The curvature of the energy in N for hard-core bosons on a strip of three triangles

The bonds ⟨ij⟩ are 1–2, 1–3, 2–3, 2–4, 3–4, 3–5, 4–5. N bosons, at most one to a site, have H = Σ [V nᵢnⱼ − t(bᵢ†bⱼ + bⱼ†bᵢ)]. With E(N) the lowest eigenvalue, is G = E(N + 1) + E(N − 1) − 2E(N) positive?
  N = 2; t = 3 on 1–2, 2–4, 4–5 and 2 elsewhere; V = −2 on 2–4 and 1 elsewhere

Bounds are rounded outwards (lower ones down, upper ones up). Percentages come from the rounded numbers as printed.

Take N = 1. No off-diagonal element is positive, so by Perron–Frobenius some ground state is nonnegative and has every symmetry. Up to the site permutation (1 5)(2 4), the amplitudes (with their weights) are ψ₁ on 10000 (2), ψ₂ on 01000 (2), ψ₃ on 00100 (1). The weight w counts the configurations that share an amplitude. H is symmetric for the squared norm Σ wψ², and ⟨H⟩ = Σ wψ(Hψ)/Σ wψ². On the amplitudes, H acts as
  (Hψ)₁ = −3ψ₂ − 2ψ₃
  (Hψ)₂ = −3ψ₁ − 3ψ₂ − 2ψ₃
  (Hψ)₃ = −4ψ₁ − 4ψ₂
For any positive ψ, the lowest level is a weighted average of the entry-by-entry ratios Hψ/ψ, as the overlap of ψ with that nonnegative ground state shows. So the least ratio is a lower bound (Barta), while ⟨H⟩ is an upper bound. ψ = (21, 30, 29) gives Hψ = (−148, −211, −204), with ratios of about −7.05, −7.03, −7.03. The least gives E(1) ≥ −148/21 ≥ −7.0477, and ⟨H⟩ = (−6216 − 12660 − 5916)/(882 + 1800 + 841) ≤ −7.0371.

Take N = 2. The amplitudes (with their weights) are ψ₁ on 11000 (2), ψ₂ on 10100 (2), ψ₃ on 10010 (2), ψ₄ on 10001 (1), ψ₅ on 01100 (2), ψ₆ on 01010 (1). Now
  (Hψ)₁ = ψ₁ − 2ψ₂ − 3ψ₃ − 2ψ₅
  (Hψ)₂ = −2ψ₁ + ψ₂ − 2ψ₃ − 2ψ₄ − 3ψ₅
  (Hψ)₃ = −3ψ₁ − 2ψ₂ − 3ψ₄ − 2ψ₅ − 3ψ₆
  (Hψ)₄ = −4ψ₂ − 6ψ₃
  (Hψ)₅ = −2ψ₁ − 3ψ₂ − 2ψ₃ − 2ψ₅ − 2ψ₆
  (Hψ)₆ = −6ψ₃ − 4ψ₅ − 2ψ₆
ψ = (18, 22, 34, 28, 29, 38) gives Hψ = (−186, −225, −354, −292, −304, −396), with ratios of about −10.33, −10.23, −10.41, −10.43, −10.48, −10.42. The least gives E(2) ≥ −304/29 ≥ −10.4828, and ⟨H⟩ = (−6696 − 9900 − 24072 − 8176 − 17632 − 15048)/(648 + 968 + 2312 + 784 + 1682 + 1444) ≤ −10.4011.

Take N = 3. The amplitudes (with their weights) are ψ₁ on 11100 (2), ψ₂ on 11010 (2), ψ₃ on 11001 (2), ψ₄ on 10110 (2), ψ₅ on 10101 (1), ψ₆ on 01110 (1). Now
  (Hψ)₁ = 3ψ₁ − 2ψ₂ − 2ψ₃ − 3ψ₄
  (Hψ)₂ = −2ψ₁ − ψ₂ − 3ψ₃ − 2ψ₄ − 2ψ₆
  (Hψ)₃ = −2ψ₁ − 3ψ₂ − 2ψ₃ − 2ψ₄ − 2ψ₅
  (Hψ)₄ = −3ψ₁ − 2ψ₂ − 2ψ₃ + 2ψ₄ − 3ψ₅ − 3ψ₆
  (Hψ)₅ = −4ψ₃ − 6ψ₄ + 2ψ₅
  (Hψ)₆ = −4ψ₂ − 6ψ₄
ψ = (18, 31, 33, 32, 28, 33) gives Hψ = (−170, −296, −315, −301, −268, −316), with ratios of about −9.44, −9.55, −9.55, −9.41, −9.57, −9.58. The least gives E(3) ≥ −316/33 ≥ −9.5758, and ⟨H⟩ = (−6120 − 18352 − 20790 − 19264 − 7504 − 10428)/(648 + 1922 + 2178 + 2048 + 784 + 1089) ≤ −9.5118.

Hence G ≥ −9.5758 − 7.0477 − 2·(−10.4011) = 4.1787 and G ≤ −9.5118 − 7.0371 − 2·(−10.4828) = 4.4167, a range of 5.6% of the uncertified numerical value 4.254. So G > 0, and at any chemical potential μ strictly between −3.3534 and 0.8253, E − μN is lower at N = 2 than at 1 or 3.